Weighted clusters for a compass-type model on the honeycomb lattice with third-neighbour bonds, K = (−1, −0.6)

Spins 1/2 with Pauli matrices σ = (X, Y, Z) sit on the infinite honeycomb lattice with third-neighbour bonds. Its 2D cell has two sites (A1, A2), and A2(−1,0) is A2 shifted by (−1,0) cells. Each cell's six bonds form two symmetry classes:
class 1, K₁ = −1: x-bond A1–A2; y-bond A1–A2(−1,0); z-bond A1–A2(0,−1) (first neighbours, making a connected net)
class 2, K₂ = −0.6: x-bond A1–A2(−1,−1); y-bond A1–A2(1,−1); z-bond A1–A2(−1,1) (third neighbours, making separate nets)
H = Σ K σᵞᵢσᵞⱼ counts each bond once. Here γ is the bond's own axis. Bound the ground-state energy per site, e.

Bounds are rounded outwards (lower ones down, upper ones up). Gaps and percentages come from the printed numbers.

Let k₁, k₂ be the means of ⟨σᵞσᵞ⟩ over each class. Then e = −1.5 k₁ − 0.9 k₂. A symmetry that permutes the bonds' axes permutes X, Y and Z with them, by a rotation that includes time reversal if the permutation is odd. A site's half of its bonds splits by axis into anticommuting sums, with norms (0.8, 0.8, 0.8) at A1. Their squares add, so e ≥ −√(0.8² + 0.8² + 0.8²) ≥ −1.3857.

Any state bounds e from above. These repeat a unit along the given cell vectors, perhaps with commuting or disjoint gates on top, so that interval arithmetic can evaluate them on the infinite lattice.
optimized unit | repeated by | e ≤
two unentangled spins | (1,0) (0,1) | −0.8 + 10⁻⁶
two spins with 6 commuting gates exp(−iθSᶻSᶻ), one a bond, in local axes | (1,0) (0,1) | −0.9945
one 14-site cluster | (2,−3) (1,2) | −0.9518
one 16-site cluster joined by three 4-site and two 2-site gates | (3,−2) (1,2) | −0.9962

For Anderson's cluster bound, spread one cell's total couplings, −3 for k₁ and −1.8 for k₂, over the matching terms in a cluster, to make an operator W. Averaged over its symmetry copies, ⟨W⟩ = 2e in the ground state, so e ≥ λ/2 for its lowest eigenvalue λ. The weights can be tuned, and other terms added with weights that cancel over equivalent places, since neither changes that average. These are six of 47 clusters tried with tuned weights, each the best trade-off of bound and simplicity in its size range, except IV, picked as a weaker contrast:
I, a square with one of its 14 neighbours: A1, A2, A1(1,−1), A2(1,−1), A1(1,0)
II, A1 with four of its six neighbours and two further sites: A1, A2, A2(−1,−1), A2(−1,0), A2(0,−1), A1(−1,0), A1(0,−1)
III, A1 with its six neighbours and two further sites: A1, A2, A2(−1,−1), A2(−1,0), A2(0,−1), A1(−1,0), A1(0,−1), A2(1,−1), A2(−1,1)
IV, a hexagon with three of its 19 neighbours: A1, A2(−1,0), A1(0,1), A2(0,1), A1(1,0), A2(1,−1), A2(1,0), A2(0,−1), A2(−1,1)
V, a class-2 bond with seven of its ten neighbours and two further sites: A1, A2(−1,−1), A1(−1,−1), A1(−1,0), A1(0,−1), A2(−1,0), A2(0,−1), A1(−2,0), A1(0,−2), A2(−2,−1), A2(−1,−2)
VI, A1 with its six neighbours and five further sites: A1, A2, A2(−1,−1), A2(−1,0), A2(0,−1), A2(1,−1), A2(−1,1), A1(1,−1), A1(−1,1), A1(−1,0), A1(0,−1), A1(−1,−1)

The table has certified lower bounds on e, with the number of free weights in brackets. The gap is from a row's best bound to the best trial state's energy, relative to that energy's magnitude, 0.9962.
cluster | sites | bonds by class | equal weights | tuned weights | added pair terms | added four-site terms | gap | seconds
I | 5 | 4+2 | −1.3760 | −1.3734 (1) | −1.3734 (10) | −1.3393 (31) | 34% | 0.1
II | 7 | 7+3 | −1.3769 | −1.3199 (4) | −1.3199 (23) | −1.3145 (163) | 32% | 0.9
III | 9 | 7+5 | −1.2372 | −1.2169 (5) | −1.2169 (41) | not run | 22% | 0.8
IV | 9 | 6+6 | −1.4381 | none free | −1.4381 (7) | −1.4381 (13) | 44% | 0.3
V | 11 | 11+7 | −1.2371 | −1.1983 (8) | −1.1972 (70) | not run | 20% | 10
VI | 12 | 12+7 | −1.2562 | −1.1937 (9) | −1.1799 (83) | not run | 18% | 46
On VI, tuned weights close 24% of the gap from −1.2562 and added pair terms 5.3%. The 7 sites of II beat the 9 of IV by 0.1236.

Number the sites of VI from 1 to 12. Each row's terms share its weight evenly.
for | terms | equal weight | mean in a ground state of that W | tuned weight
k₁ | 1–2 | −0.25 | 0.591 | −0.39
k₁ | 1–4, 1–5 | −0.5 | 0.311 | −1.07
k₁ | 3–10, 3–11 | −0.5 | 0.332 | −0.48
k₁ | 3–12 | −0.25 | 0.870 | −0.08
k₁ | 4–9, 5–8 | −0.5 | 0.487 | −0.31
k₁ | 4–10, 5–11 | −0.5 | 0.520 | −0.53
k₁ | 6–8, 7–9 | −0.5 | 0.682 | −0.14
k₂ | 1–3 | −9/35 | 0.585 | −0.48
k₂ | 1–6, 1–7 | −18/35 | 0.455 | −0.71
k₂ | 2–8, 2–9 | −18/35 | 0.477 | −0.26
k₂ | 4–11, 5–10 | −18/35 | 0.682 | −0.35
Equal weights let k₁ be 0.311 on 1–4 but 0.870 on the equivalent 3–12. Tuning gives these two terms the weights −0.54 and −0.080, and both means become 0.499 in a mixture of the tuned W's lowest states. With these rounded weights, interval Cholesky factorization proves W ≥ −2.3874, so e ≥ −1.1937.

That optimum still tells apart operators that the lattice makes equivalent. Added terms equalize the set below, the best of up to four tried, using three of the 74 further free weights.
added terms | mean beforehand | weight
X₁X₁₂ | 0.356 | −0.29
X₂X₃ | 0.541 | 0.12
Y₄Y₆, Z₅Z₇ | 0.530 | 0.23
Y₈Y₁₀, Z₉Z₁₁ | 0.513 | −0.06
The eleven earlier weights are now −0.53, −1.56, −0.18, 0.08, −0.29, −0.38, −0.14, −0.44, −0.92, −0.26, −0.18. With this rounding, W ≥ −2.3597, so e ≥ −1.1799, a gain of 0.0138.

So −1.1799 ≤ e ≤ −0.9962, which is 0.1962 to 0.3799 below the unentangled state's −0.8. Diagonalizing 16 sites with periods (3,−2) (1,2) gives an uncertified −1.0571.
uncertified mean | optimum of cluster VI | best trial state | difference × coefficient in e
k₁ | 0.5132 | 0.4573 | 0.0839
k₂ | 0.4556 | 0.3447 | 0.0998
The last column adds up to 0.1837, which is cluster VI's gap.

Retuning cluster V, without added terms, at other values of K₂ gives these bounds, beside its uncertified means:
K₂ | e ≥ | k₁ | k₂
−1.2 | −1.6614 | 0.46 | 0.54
−1 | −1.5018 | 0.48 | 0.53
−0.8 | −1.3467 | 0.49 | 0.51
−0.4 | −1.0605 | 0.53 | 0.44
−0.2 | −0.9406 | 0.56 | 0.35
0.2 | −0.9462 | 0.56 | −0.36
Used as a trial state at another K₂, the original ground state has energy e + (1.5 k₂)(K₂ + 0.6), which can't be below that row's bound. Since e ≤ −0.9962, K₂ = −0.2 gives k₂ ≥ (−0.9406 + 0.9962)/0.6 ≥ 0.092 and K₂ = −1.2 gives k₂ ≤ (−1.6614 + 0.9962)/(−0.9) ≤ 0.740.